Bazley's bounds for two particles on a sphere, with Rydberg-dressed repulsion

Two spin-½ fermions on the surface of a sphere in ℝ³ have H = −½(∇₁² + ∇₂²) + V, with V = 2/(1 + r⁶) along the chord r, for unit radius. E is the lowest level of symmetry ¹S, whose states are functions of r alone.

Bounds are rounded outwards (lower ones down, upper ones up). Gaps come from the printed numbers.

Write the state as f(r) times the free state with orbital momenta 0 and 0. On f, H = K + V, and means ⟨…⟩ have the weight r on [0, 2]. Here Krᵏ = ¼k(k + 2) rᵏ − k² rᵏ⁻², so Kr² = −4 + 2r². ⟨Krᵏ⟩ = 0 gives ⟨r²⟩ = 2, ⟨r⁴⟩ = 16/3, ⟨r⁶⟩ = 16, ⟨r⁸⟩ = 256/5 and ⟨r¹⁰⟩ = 512/3.

K has eigenfunctions f₀ = 1 and f₁ = 1 − (1/2)r², at 0 and 2, and ⟨f₁²⟩ = ⟨1 − r² + (1/4)r⁴⟩ = 1 − 2 + 4/3 = 1/3. If P projects on the first n, Schwarz's inequality gives Bazley's V ≥ P(PV⁻¹P)⁻¹P. K plus this smaller operator is an n × n matrix with all other levels untouched, so its levels are lower bounds. V⁻¹ = (1 + r⁶)/2 needs
⟨f₀|1 + r⁶|f₀⟩ = ⟨1 + r⁶⟩ = 1 + 16 = 17
⟨f₀|1 + r⁶|f₁⟩ = ⟨1 − (1/2)r² + r⁶ − (1/2)r⁸⟩ = 1 − 1 + 16 − 128/5 = −48/5
⟨f₁|1 + r⁶|f₁⟩ = ⟨1 − r² + (1/4)r⁴ + r⁶ − r⁸ + (1/4)r¹⁰⟩ = 39/5.
Normalized, V⁻¹ ≈ [[8.500, −8.314], [−8.314, 11.70]], which is inverted before rounding.
n = 1 gives the level 2/17 ≈ 0.118 < 2, so E ≥ 0.117.
For n = 2, inverting and adding K gives [[0.3858, 0.2741], [0.2741, 2.2803]], with lowest eigenvalue 1.33305 − √(0.94725² + 0.2741²) ≈ 0.347 < 6, so E ≥ 0.346.

Rayleigh–Ritz in the same functions gives upper bounds. Here are the bounds on E, with gaps relative to V's shift of this level, about 0.434.
n | lower | upper | gap
1 | 0.117 | 0.590 | 109%
2 | 0.346 | 0.438 | 21%
4 | 0.4283 | 0.4342 | 1.4%
8 | 0.43376 | 0.43388 | 0.028%
16 | 0.433871972 | 0.433871992 | 4.6×10⁻⁶%
32 | 0.43387199099 | 0.43387199100 | 2.3×10⁻⁹%
Altogether 0.43387199099 ≤ E ≤ 0.43387199100.